Stability against breakup of ⁹Be p̄ μ⁻ μ⁻

Four point charges move in continuous three-dimensional space, with H = Σ pᵢ²/2mᵢ + Σᵢ<ⱼ qᵢqⱼ/rᵢⱼ and ħ = 1. Particles 1 to 4 are ⁹Be, p̄, μ⁻, μ⁻, with charges +4, −1, −1, −1 and masses 79.43, 8.88, 1, 1 in muon masses, so that energies are in muonic hartree. Only Coulomb forces act, and nothing decays. E is the bottom of the spectrum, at zero total momentum, with identical particles symmetric in space. Labels such as 12 name groups of particles. Is there a bound state, and by how much?

All bounds are rounded outwards (lower ones down, upper ones up). Percentages come from the printed numbers and, except the first trial function's, are rounded down.

By the HVZ theorem the continuum starts at the lowest breakup into two fragments. A trial energy proves binding only against lower bounds on those. A fragment with no attraction counts as 0, and a pair with attraction −g/r and ν = 1/mᵢ + 1/mⱼ has −g²/(2ν). Triples are bounded below by a verified local energy (Barta) or by their pairs. Upper bounds come from Gaussians or from their own breakups. Rounded outwards:
12 (⁹Be p̄): g = 4, ν = 1/79.43 + 1/8.88, energy [−63.897, −63.896]
13 (⁹Be μ⁻), 14: g = 4, ν = 1/79.43 + 1, energy [−7.901, −7.900]
123 (⁹Be p̄ μ⁻), 124: [−68.505, −68.387], at least 7.0% below its pair 12
134 (⁹Be μ⁻ μ⁻): [−13.503, −13.480], at least 70% below its pair 13

The breakups, up to symmetry, are:
fragments | their charges | energy
123 + 4 | +2, −1 | [−68.505, −68.387]
12 + 34 | +3, −2 | [−63.897, −63.896]
134 + 2 | +2, −1 | [−13.503, −13.480]
13 + 24 | +3, −2 | [−7.901, −7.900]
234 + 1 | −3, +4 | 0
The lowest is 123 + 4. If the lowest breakup has oppositely charged fragments, their 1/r tail binds them. Here every breakup is of that type. So the system is bound whatever a trial function gives.

A first trial function is exp(−Σ aᵢⱼrᵢⱼ²), with a₁₂ = 290, a₁₃ = a₁₄ = 1.9 and the rest zero. Its kinetic energy is (3/2)Σaν ≈ (3/2)(290 × 0.1252 + 2 × 1.9 × 1.013) ≈ 60.2. Each ⟨1/r⟩ is √(8/(πΩ)), where Ω is the pair's resistance in a network of conductances aᵢⱼ: Ω₁₂ = 0.003448, Ω₁₃ = Ω₁₄ = 0.5263, Ω₂₃ = Ω₂₄ = 0.5298, Ω₃₄ = 1.053. The potential energy is −4 × 27.18 − 8 × 2.200 + 2 × 2.192 + 1.555 ≈ −120.4. The total, about −60.2, is 12% short of −68.505.

Sums of such Gaussians, symmetrized and with every aᵢⱼ locally optimized as a random search adds terms, under a growing cap on their widths, give in ball arithmetic the upper bounds U. Margins are relative, and rounded down.
Gaussians | U | margin below −68.505 | below −68.387 (no proof) | seconds
1 | −60.6 | −11.6% | −11.4% | 0.03
3 | −69.9 | 2.03% | 2.21% | 0.1
8 | −70.9 | 3.49% | 3.67% | 0.3
20 | −71.134 | 3.83% | 4.01% | 1.2
60 | −71.157 | 3.87% | 4.05% | 3.0
200 | −71.158 | 3.87% | 4.05% | 14

U first passes −68.505 with three Gaussians. The system is bound, by at least 2.65. A separate splitting of H into triples gives E ≥ −71.33, so the binding energy is at most 2.95.

In the last trial state (⟨1/r⟩ is rounded so as to raise the energy, and ⟨r⟩ is uncertified):
pairs | qᵢqⱼ | ⟨1/r⟩ | ⟨r⟩ | ⟨r⟩ of the pair alone
12 | −4 | 31.915 | 0.0470 | 0.0470
13, 14 | −4 | 2.6906 | 0.574 | 0.380
23, 24 | +1 | 2.6514 | 0.577 | –
34 | +1 | 1.5676 | 0.863 | –